Handy–Bessis bounds for the well 2x⁴ + 10x² + 6x

A particle on the whole line has H = p² + V, with V = 2x⁴ + 10x² + 6x and ħ = 2m = 1. Bound the lowest level, E₀.

Bounds, including derived ones, are rounded outwards (lower ones down, upper ones up). Widths come from the printed numbers.

The lowest state has no node, so μₜ = ∫xᵗψ dx are the moments of a positive measure. For a test function h, (H − E)h = R with
  R = −h″ + (2x⁴ + 10x² + 6x − E)h.
At E = E₀, ∫Rψ dx = 0. Taking h = xᵗ gives
  2μₜ₊₄ + 10μₜ₊₂ + 6μₜ₊₁ − Eμₜ − t(t − 1)μₜ₋₂ = 0
With μ₀ = 1, in terms of E, μ₁, μ₂ and μ₃,
  μ₄ = 0.5E − 3μ₁ − 5μ₂
  μ₅ = 0.5Eμ₁ − 3μ₂ − 5μ₃
  μ₆ = 1 − 2.5E + 15μ₁ + 25μ₂ + 0.5Eμ₂ − 3μ₃
  μ₇ = −1.5E + 12μ₁ − 2.5Eμ₁ + 30μ₂ + 25μ₃ + 0.5Eμ₃

Their Hankel matrix must be positive. For instance,
  μ₂μ₄ − μ₃² = 0.5Eμ₂ − 3μ₁μ₂ − 5μ₂² − μ₃² ≥ 0
Where that fails, some h has R > 0, which the integral above forbids at E₀. At E = 1,
  h = x⁴ + x³ − 2x² − x + 2.2
  h″ = 12x² + 6x − 4
  R = 2x⁸ + 2x⁷ + 6x⁶ + 14x⁵ − 10.6x⁴ − 23x³ + 6x² + 8.2x + 1.8
R is positive, with minimum 0.39 at x ≈ −0.301. As h > 0 too, the local energy E + R/h exceeds E, and E₀ > 1 (Barta).
At E = 4,
  h = x⁶ + 2x⁵ − 3x⁴ − 4.6x³ + 6.3x² + 4x − 3.9
  h″ = 30x⁴ + 40x³ − 36x² − 27.6x + 12.6
  R = 2x¹⁰ + 4x⁹ + 4x⁸ + 16.8x⁷ − 9.4x⁶ − 64x⁵ + 9.6x⁴ + 56.2x³ − 4.2x² − 11.8x + 3
R is positive, with minimum 0.23 at x ≈ −0.785. Here h changes sign at x ≈ −1.18 and 0.674. Kept only where h < 0, so that hR < 0, the test function is a trial state of energy below E, so E₀ < 4.
The table has the best bounds found as more moments are used, each with an exactly checked h. Diagonalization guides the search for E. The interval's width is relative to the first excitation energy, E₁ − E₀ ≈ 7.02.

moments up to | matrix size | E₀ | width | seconds
x⁴ | 3 | ≥ −0.9 | — | 0.02
x⁶ | 4 | ≥ −0.9 | — | 0.02
x⁸ | 5 | ≥ 1.3 | — | 0.03
x¹⁰ | 6 | [1.3, 3.5] | 0.31 | 0.04
x¹² | 7 | [2.31, 3.4] | 0.16 | 0.04
x¹⁴ | 8 | [2.35, 2.63] | 0.040 | 0.05
x¹⁶ | 9 | [2.506, 2.60] | 0.013 | 0.06
x²⁰ | 11 | [2.5330, 2.5401] | 0.0010 | 0.09
x²⁴ | 13 | [2.53632, 2.53687] | 7.8×10⁻⁵ | 0.09
x²⁸ | 15 | [2.536692, 2.536740] | 6.8×10⁻⁶ | 0.1
x³² | 17 | [2.5367256, 2.5367297] | 5.8×10⁻⁷ | 0.2
x⁴⁰ | 21 | [2.53672774, 2.53672777] | 4.3×10⁻⁹ | 0.3

Any positive factor may multiply both the measure and the test function, which changes the recursion. With moments up to x¹⁴, and factors scaled to the diagonalized state's size:

factor | E₀ | width
exp(−0.5x²) | [2.528, 2.557] | 0.0041
exp(−x²) | [2.5347, 2.5390] | 6.1×10⁻⁴
exp(−3x²) | [2.523, 2.551] | 0.0040

With the factor exp(−x²),
  R = −h″ + 4xh′ + (2x⁴ + 6x² + 6x + 2 − E)h
  2μₜ₊₄ + 6μₜ₊₂ + 6μₜ₊₁ + [2(2t + 1) − E]μₜ − t(t − 1)μₜ₋₂ = 0
At E = 2.51,
  h = x⁶ − 2x⁵ − 2.3x⁴ + 12x³ − 6.4x² − 21.5x + 24.3
  h′ = 6x⁵ − 10x⁴ − 9.2x³ + 36x² − 12.8x − 21.5
  h″ = 30x⁴ − 40x³ − 27.6x² + 72x − 12.8
  R = 2x¹⁰ − 4x⁹ + 1.4x⁸ + 18x⁷ − 15.11x⁶ − 23.78x⁵ + 16.573x⁴ + 10.48x³ − 3.536x² − 1.235x + 0.407
R is positive, with minimum 0.070 at x ≈ 0.288. Also h > 0, so E₀ > 2.51.
At E = 2.67,
  h = x⁶ + 10x⁵ + 10x⁴ − 100x³ + 66x² + 173x − 198
  h′ = 6x⁵ + 50x⁴ + 40x³ − 300x² + 132x + 173
  h″ = 30x⁴ + 200x³ + 120x² − 600x + 132
  R = 2x¹⁰ + 20x⁹ + 26x⁸ − 134x⁷ + 275.33x⁶ − 0.7x⁵ − 476.7x⁴ + 101x³ + 213.78x² − 11.91x + 0.66
R is positive, with minimum 0.50 at x ≈ 0.0274. Here h changes sign at x ≈ −1.48 and 1.41, so E₀ < 2.67.

moments up to | E₀ with this factor | width | seconds
x⁴ | ≥ 0.5 | — | 0.01
x⁶ | [1.3, 4.4] | 0.44 | 0.02
x⁸ | [2.19, 2.79] | 0.085 | 0.02
x¹⁰ | [2.520, 2.63] | 0.016 | 0.02
x¹² | [2.520, 2.5416] | 0.0031 | 0.04
x¹⁴ | [2.5347, 2.5390] | 6.1×10⁻⁴ | 0.04
x¹⁶ | [2.53653, 2.5374] | 1.2×10⁻⁴ | 0.06
x²⁰ | [2.536717, 2.536750] | 4.7×10⁻⁶ | 0.09
x²⁴ | [2.5367266, 2.53672797] | 2.0×10⁻⁷ | 0.1

Together, these bounds put E₀ in [2.53672774, 2.53672777]. E₀ is concave in the coefficient of x⁴ in V, with slope ⟨x⁴⟩. The same method gives E₀ ≥ 2.464584 at 1.4 and E₀ ≥ 2.6029277 at 2.6. The chords to E₀ ≤ 2.53672777 at 2 put ⟨x⁴⟩ in [0.1103, 0.1203], and diagonalization gives 0.1149.

Perturbation theory about the oscillator 4x², whose lowest state is exp(−x²), multiplies that state by 1 + h₁ + h₂ + …, with
  h₁ = (−24x − 15x² − 2x⁴)/16
  h₂ = (2448x + 2718x² + 2352x³ + 885x⁴ + 288x⁵ + 196x⁶ + 12x⁸)/1536
Its partial sums, of the terms as rounded, compare with the best bounds on E₀ as follows.

order | energy term | sum | (sum − nearer bound)/(E₁ − E₀)
0 and 1 | 31/8 ≈ 3.88 | 3.88 | 0.19
2 | −453/128 ≈ −3.54 | 0.34 | −0.31
3 | 14553/2048 ≈ 7.11 | 7.45 | 0.70
4 | ≈ −18.06 | −10.61 | −1.9
5 | ≈ 53.60 | 42.99 | 5.8
6 | ≈ −179.15 | −136.16 | −20

Let E* be the lowest level for V = 2x⁴ + 5x² + 6x. With test functions exp(−x²) h,
  R = −h″ + 4xh′ + (2x⁴ + x² + 6x + 2 − E)h
  2μₜ₊₄ + μₜ₊₂ + 6μₜ₊₁ + [2(2t + 1) − E]μₜ − t(t − 1)μₜ₋₂ = 0
  μ₄ = −1 + 0.5E − 3μ₁ − 0.5μ₂
  μ₅ = −3μ₁ + 0.5Eμ₁ − 3μ₂ − 0.5μ₃
  μ₆ = 1.5 − 0.25E + 1.5μ₁ − 4.75μ₂ + 0.5Eμ₂ − 3μ₃
At E = 1.15,
  h = x⁶ + 1.6x⁵ − 3x⁴ + x³ + 5x² − 13x + 12
  h′ = 6x⁵ + 8x⁴ − 12x³ + 3x² + 10x − 13
  h″ = 30x⁴ + 32x³ − 36x² + 6x + 10
  R = 2x¹⁰ + 3.2x⁹ − 5x⁸ + 9.6x⁷ + 41.45x⁶ − 9.64x⁵ − 45.55x⁴ − 2.15x³ + 14.25x² + 2.95x + 0.2
R is positive, with minimum 0.044 at x ≈ −0.109. Also h > 0, so E* > 1.15.
At E = 1.44,
  h = x⁴ − 0.5x³ − 1.1x² + 3.7x − 3.1
  h′ = 4x³ − 1.5x² − 2.2x + 3.7
  h″ = 12x² − 3x − 2.2
  R = 2x⁸ − x⁷ − 1.2x⁶ + 12.9x⁵ + 6.26x⁴ − 9.18x³ − 2.316x² + 1.272x + 0.464
R is positive, with minimum 0.13 at x ≈ 0.545. Here h changes sign at x ≈ −1.80 and 1.00, so E* < 1.44.
Moments up to x²⁴ put E* in [1.2546928, 1.2546986], and E* − E₀ in [−1.28203497, −1.28202914].